Weighted Anderson clusters for the spin-(½, 2, ½) Heisenberg chain of linked isosceles triangles

Each cell n ∈ ℤ has spins aₙ, bₙ and cₙ of lengths ½, 2 and ½ (ħ = 1), and

H = Σₙ [−aₙ·bₙ − bₙ·cₙ + 2 aₙ·cₙ + cₙ·aₙ₊₁].

Bound the ground-state energy per cell, e, by sharing each coupling among its copies in a finite cluster, equally and then optimally.

Gaps come from the printed, rounded bounds.

If the translates of K add up to H, then e is at least K's lowest level. All bounds are verified and rounded outwards. On the consecutive sites a₁, b₁, c₁, a₂ (written a₁…a₂), equal shares give

K = −a₁·b₁ − b₁·c₁ + 2 a₁·c₁ + c₁·a₂.

For total spin 5/2, with a₁ + b₁ and a₁ + b₁ + c₁ of lengths (3/2, 2), (5/2, 2) or (5/2, 3), the matrix is [[11/20, −3√6/5, 0], [−3√6/5, −7/15, √35/12], [0, √35/12, −11/6]]. The sectors of K begin at 3.75 for total spin ½ (1 multiplet), −1.556 for 3/2 (3), −(1 + 2√14)/4 ≈ −2.121 for 5/2 (3) and −1.25 for 7/2 (1). So e ≥ −2.121.

On a₁…b₂, equal shares give

K = −(1/2) (a₁·b₁ + a₂·b₂) − b₁·c₁ + 2 a₁·c₁ + c₁·a₂.

The lowest sectors of K begin at −2.316 for total spin ½ (6 multiplets), −2.308 for 3/2 (8), −2.288 for 5/2 (8) and −2.25 for 7/2 (7). So e ≥ −2.316.

The lowest multiplet has ⟨a₁·b₁⟩ = −0.71 and ⟨a₂·b₂⟩ = 0.99. To first order, moving part of a negative coupling to a copy with a lower mean raises the level. Optimizing and rounding gives

K = −0.8 a₁·b₁ − 0.2 a₂·b₂ − b₁·c₁ + 2 a₁·c₁ + c₁·a₂.

The lowest sectors of K begin at −2.042 for total spin ½, −2.048 for 3/2, −2.0504 for 5/2 and −2.044 for 7/2. So e ≥ −2.051.

Matrix-product states of bond dimension χ give e ≤ −1.926 (χ = 2), −1.966 (χ = 4), −1.978 (χ = 8) and −1.982 (χ = 16 to 48). For 9 of the 18 clusters tried, picked by their results, the table has the lower bound with equal shares, that level's total spin, and the bound with optimized shares. A gap is the distance to −1.982 as a fraction of |e| ≈ 1.982.

cluster | spins | states | equal shares | total spin | gap | optimized | gap | time
a₁…a₂ | 4 | 40 | −2.121 | 5/2 | 7.0% | −2.121 | 7.0% | 0.01 s
c₁…a₃ | 5 | 80 | −2.035 | 2 | 2.7% | −2.035 | 2.7% | 0.01 s
a₁…c₂ | 6 | 400 | −2.077 | 0 | 4.8% | −2.035 | 2.7% | 0.04 s
a₁…a₃ | 7 | 800 | −2.033 | ½ | 2.6% | −2.008 | 1.3% | 0.2 s
c₁…c₃ | 7 | 800 | −2.033 | ½ | 2.6% | −2.008 | 1.3% | 0.2 s
b₁…b₃ | 7 | 2000 | −2.588 | 2 | 31% | −2.026 | 2.2% | 0.3 s
a₁…b₃ | 8 | 4000 | −2.101 | 5/2 | 6.0% | −2.006 | 1.2% | 1 s
b₁…a₄ | 9 | 8000 | −2.142 | 1 | 8.1% | −2.001 | 0.96% | 2 s
a₁…a₄ | 10 | 16000 | −2.019 | 5/2 | 1.9% | −1.994 | 0.61% | 5 s

So −1.994 ≤ e ≤ −1.982. The lower bound comes from the row a₁…a₄, whose shares are listed below. Optimized, a₁…a₃ already beats the −2.019 of ten spins with equal shares. The cluster b₁…b₃, which cuts a₁·b₁, a₁·c₁ on the left and b₃·c₃, a₃·c₃ on the right, leaves an optimized gap of 0.044, which is 1.7 times the 0.026 of a₁…a₃, which cuts c₀·a₁ on the left and a₃·b₃, a₃·c₃ on the right. On a₁…b₃ optimizing gains 0.095. With the rest kept equal, reweighting aₙ·bₙ and bₙ·cₙ alone recovers 89% of the unrounded gain; aₙ·cₙ alone, 2%; cₙ·aₙ₊₁ alone, 5% (separate gains need not add up).

On a₁…a₄, the rounded shares below, listed from left to right, prove e ≥ −1.994. At the optimum, some state of the lowest level gives all copies of a term one mean. The means are uncertified.

term | copies' means at equal shares | new shares | common mean at the optimum | trial state
aₙ·bₙ | 0.87, 0.73, 0.80 | −0.13, −0.54, −0.33 | 0.782 | 0.783
bₙ·cₙ | 0.73, 0.81, 0.65 | −0.24, −0.55, −0.21 | 0.777 | 0.783
aₙ·cₙ | 0.06, 0.04, 0.01 | 0.38, 1.07, 0.55 | 0.050 | 0.055
cₙ·aₙ₊₁ | −0.56, −0.49, −0.63 | 0.46, 0.49, 0.05 | −0.534 | −0.527

Periodic rings have the uncertified energies per cell −2.0344 for 2 cells (below [−1.994, −1.982]) and −1.9729 for 3 (above).

With coupling J on cₙ·aₙ₊₁, the cluster a₁…b₂ has these rounded best shares. The upper bounds use χ ≤ 16.

J | equal-share bound | shares of aₙ·bₙ | e ≥ | e ≤
0.25 | −2.165 | −1, 0 | −1.649 | −1.611
0.5 | −2.207 | −1, 0 | −1.803 | −1.729
1.5 | −2.469 | −0.75, −0.25 | −2.342 | −2.253
2 | −2.685 | −0.6, −0.4 | −2.640 | −2.539